Rydberg blockade on a 14-site patch of the maple-leaf lattice, at detuning Δ = 0

14 atoms sit on a triangular grid of spacing 1 (dots are empty):
 .   1   .   2
   3   4   5   6
 7   8   .   .
   9  10  11  12
 .  13   .  14
A radius of 1.9 blockades 35 pairs. No such pair may be doubly excited. In units of half the Rabi frequency, H = −Σ σˣᵢ − Δk on the allowed configurations, where k counts excited atoms and Δ = 0. Bound the lowest energy E₀.

Bounds, including those on Hψ/ψ, ⟨k⟩ and the cliques' levels, are rounded outwards (lower ones down, upper ones up). Widths come from the printed bounds.

Keeping the blockade only inside the cliques {1,3,4}, {2,5,6}, {7}, {8,9,10,13}, {11,12,14} enlarges the space, which can only lower the energy. Each clique is then a superatom whose drive grows as √size, with lowest level −√4 = −2, −√3 > −1.733 and −√1 = −1, so E₀ ≥ −2 − 3×1.733 − 1 = −8.199.

Off-diagonal elements are ≤ 0, so E₀ ≥ min Hψ/ψ for any ψ > 0 (Barta). The N(k) configurations with k excitations leave at most F(k) atoms free to be excited. Take ψ = 0.6ᵏ. Then Hψ/ψ (last column) is lowest for an excited set that leaves the most free:
k | N | such a set | its free atoms | F | −k/0.6 − 0.6F ≥
0 | 1 | {} | {1…14} | 14 | −8.4
1 | 14 | {2} | {1,3,7…14} | 10 | −7.67
2 | 56 | {1,2} | {7,9…14} | 7 | −7.54
3 | 77 | {1,2,7} | {11,12,13,14} | 4 | −7.4
4 | 33 | {1,2,7,13} | {12,14} | 2 | −7.87
5 | 3 | {1,2,7,12,13} | {} | 0 | −8.34
So this ψ gives E₀ ≥ −8.40. From above, ψ = 0.5ᵏ weights the rows by N×0.25ᵏ ≈ 1, 3.50, 3.50, 1.20, 0.129, 0.00293. The unrounded weights give ⟨k⟩ ≥ 1.568, so E₀ ≤ −(2/0.5)⟨k⟩ ≤ −6.27.

Now let ψ be any function of k. Barta gives E₀ ≥ −7.61 if every ratio r(k) = ψ(k+1)/ψ(k) has F(k)r(k) ≤ 7.61 − k/r(k−1). Rounding each down:
  r(0) = 7.61/14 → 0.54357
  r(1) = (7.61 − 1/0.54357)/10 → 0.57703
  r(2) = (7.61 − 2/0.57703)/7 → 0.59199
  r(3) = (7.61 − 3/0.59199)/4 → 0.63558
  r(4) = (7.61 − 4/0.63558)/2 → 0.65826
and finally 7.61 − 5/0.65826 ≈ 0.014 ≥ 0. This is a tridiagonal eigenproblem with squared off-diagonals (k+1)F(k) = 14, 20, 21, 16, 10. Rayleigh's upper bound replaces F(k) by its mean (k+1)N(k+1)/N(k), giving 14, 2²×56/14 ≈ 16.0, 3²×77/56 ≈ 12.4, 4²×33/77 ≈ 6.86, 5²×3/33 ≈ 2.27.

Or each excited atom brings its own factor:
atoms | neighbours | factor | true occupation ≈
2, 14 | 2: {4,5,6} | 0.61 | 0.23
6, 12 | 6: {2,5,12} | 0.61 | 0.15
1, 13 | 1: {3,4,5,8} | 0.68 | 0.25
3, 9 | 3: {1,4,7,8,9} | 0.5 | 0.09
7 | 7: {3,4,8,9,10} | 0.68 | 0.20
5, 11 | 5: {1,2,4,6,8,11} | 0.5 | 0.06
4, 10 | 4: {1,2,3,5,7,8,10} | 0.5 | 0.04
8 | 8: {1,3,4,5,7,9,10,11,13} | 0.23 | 0.02
Of the 184 configurations, none is worse than the first of these three:
  none excited, all free: −3×0.68 − 4×0.61 − 6×0.5 − 0.23 ≥ −7.710
  {1,2,7,12,13} excited, none free: −3/0.68 − 2/0.61 ≥ −7.691
  {1,2,7,13,14} excited, none free: −3/0.68 − 2/0.61 ≥ −7.691
So E₀ ≥ −7.710, against −8.40 with one factor.

Barta's and Rayleigh's bounds, each optimized separately, with parameters counted after symmetry and widths relative to the 6.5154 that driving provably gains:
  ψ(k), from the two tridiagonal eigenvalues (5 parameters): [−7.6097, −6.3100], 20%
  a factor per excited atom (8 parameters): [−7.6859, −6.4856], 18%
  × a function of k (12 parameters): [−7.0646, −6.4964], 8.7%
  × a factor per free atom (20 parameters): [−6.6228, −6.5140], 1.7%
  × pair factors at distance 2 in the blockade graph (36 parameters): [−6.5531, −6.5150], 0.58%
  eigenvector (all 184 configurations): [−6.5155, −6.5154]

Elsewhere ψ(k) gives [−2.92, −2.73] at Δ = −4, [−13.78, −11.53] at Δ = 2 and [−100.50, −100.11] at Δ = 20. For large Δ the ends approach −5Δ − 10/Δ and −5Δ − 2.27/Δ.